The transverse-field Ising model on a polyhedron of 4 triangles, 6 quadrilaterals and 4 pentagons, at Γ = 2

With Pauli matrices on 16 sites, H = C − Γ Σ Xᵢ and C = Σ J ZᵢZⱼ over 28 bonds:
J = 1 on the path 1–2–…–16, 1–4, 1–16, 2–12, 3–9, 3–10, 4–6, 5–15, 6–9, 7–14, 8–13, 11–13, 12–16, 14–16
Bound the lowest energy E₀.

Bounds are rounded outwards (lower ones down, upper ones up), and the values g(b) are rounded down before they are summed. Errors come from the printed bounds.

C is least, −20, in 8 configurations, such as {1,3,5,6,8,10,12,14} down, which frustrates 3–10, 5–6, 11–13, 15–16. So −20 − 16×2 = −52 ≤ E₀ ≤ −32, the energy with every X = 1. Give each site half of its bonds' energy, of size at most ½Σ|J|. Xᵢ anticommutes with that, so E₀ ≥ −8×√(2² + 1.5²) − 8×√(2² + 2²) ≥ −42.628.

No off-diagonal element is positive, so E₀ ≥ min Hψ/ψ over configurations, for any ψ > 0 (Barta). Take ψ = r^(C/2) with r = 0.81. If flipping site i raises C by 2bᵢ, then Hψ/ψ = Σ g(bᵢ) with g(b) = −b/2 − 2×0.81ᵇ, which is at least −2.861 at b = 4, −2.563 at 3, −2.313 at 2, −2.12 at 1, −2 at 0, −1.97 at −1, −2.049 at −2, −2.264 at −3, −2.647 at −4. The worst configuration at 7 of the 23 values of C:
C | configurations | down spins of the worst | Hψ/ψ
−20 | 8 | {1,3,5,6,8,10,12,14} | 4g(4) + 4g(3) + 4g(2) + 4g(1) ≥ −39.428
−18 | 16 | {1,3,5,6,8,12,14} | 4g(4) + 4g(3) + 4g(2) + 2g(1) + 2g(−1) ≥ −39.128
−16 | 58 | {1,3,6,8,12,14} | 4g(4) + 4g(3) + 4g(2) + 4g(−1) ≥ −38.828
−6 | 5440 | {1,3,6,8,11} | 2g(4) + 3g(3) + 2g(2) + 3g(1) + g(0) + g(−1) + 2g(−2) + g(−3) + g(−4) ≥ −37.376
2 | 9040 | {1,3,5,6,10} | g(4) + g(3) + 3g(2) + 3g(1) + 3g(−1) + g(−2) + g(−3) + 3g(−4) ≥ −36.887
10 | 1664 | {3,5,6} | g(4) + 2g(2) + g(1) + g(0) + 4g(−1) + 3g(−3) + 4g(−4) ≥ −36.867
28 | 2 | {} | 8g(−3) + 8g(−4) ≥ −39.288
The other 16 values of C give at least −38.139, so Barta's bound is E₀ ≥ −39.428.

The eigenvector certifies −35.60974 ≤ E₀ ≤ −35.60973. It has mean X ≈ 0.86, and weight ≈ 0.030 on the 8 minima of C. Optimized Barta and Rayleigh bounds, with sizes counted after symmetry, and errors from that upper end relative to the 3.60973 that it gains below −32:
  log ψ ∝ C (1 parameter, 0.1 s): −39.402 (105%) and −35.364 (6.8%)
  a weight per bond (6 parameters, 0.2 s): −38.492 (80%) and −35.405 (5.7%)
  + ZᵢZⱼ at distance 2 (13 parameters, 0.7 s): −36.469 (24%) and −35.573 (1.0%)
  + all ZᵢZⱼ (23 parameters, 0.7 s): −36.163 (15%) and −35.6004 (0.26%)
  + any function of each bᵢ (27 parameters, 1 s): −35.957 (9.6%) and −35.6041 (0.16%)
Minimizing ⟨H⟩ subject only to ⟨O†O⟩ ≥ 0 needs no enumeration. It gives −36.071 (13%; 72 moments) with O spanned by 1 and single Paulis, −36.071 (13%; 176 moments, 0.1 s) with bond ZZ too and −35.668 (1.6%; 1285 moments, 4 s) with all bond strings.

The two simple lower bounds at other fields, each retuned, with wC shared out among the sites and the rest bounded by C's minimum:
Γ | w | anticommutation ≥ | r | Barta ≥ | E₀ ≤
0.25 | 0.15 | −22.82 | 0.5 | −20.94 | −20.37
1 | 0.6 | −31.26 | 0.7051 | −27.21 | −24.63
3 | 1 | −55.68 | 0.8605 | −53.44 | −50.29
10 | 1 | −162.48 | 0.9524 | −161.85 | −160.68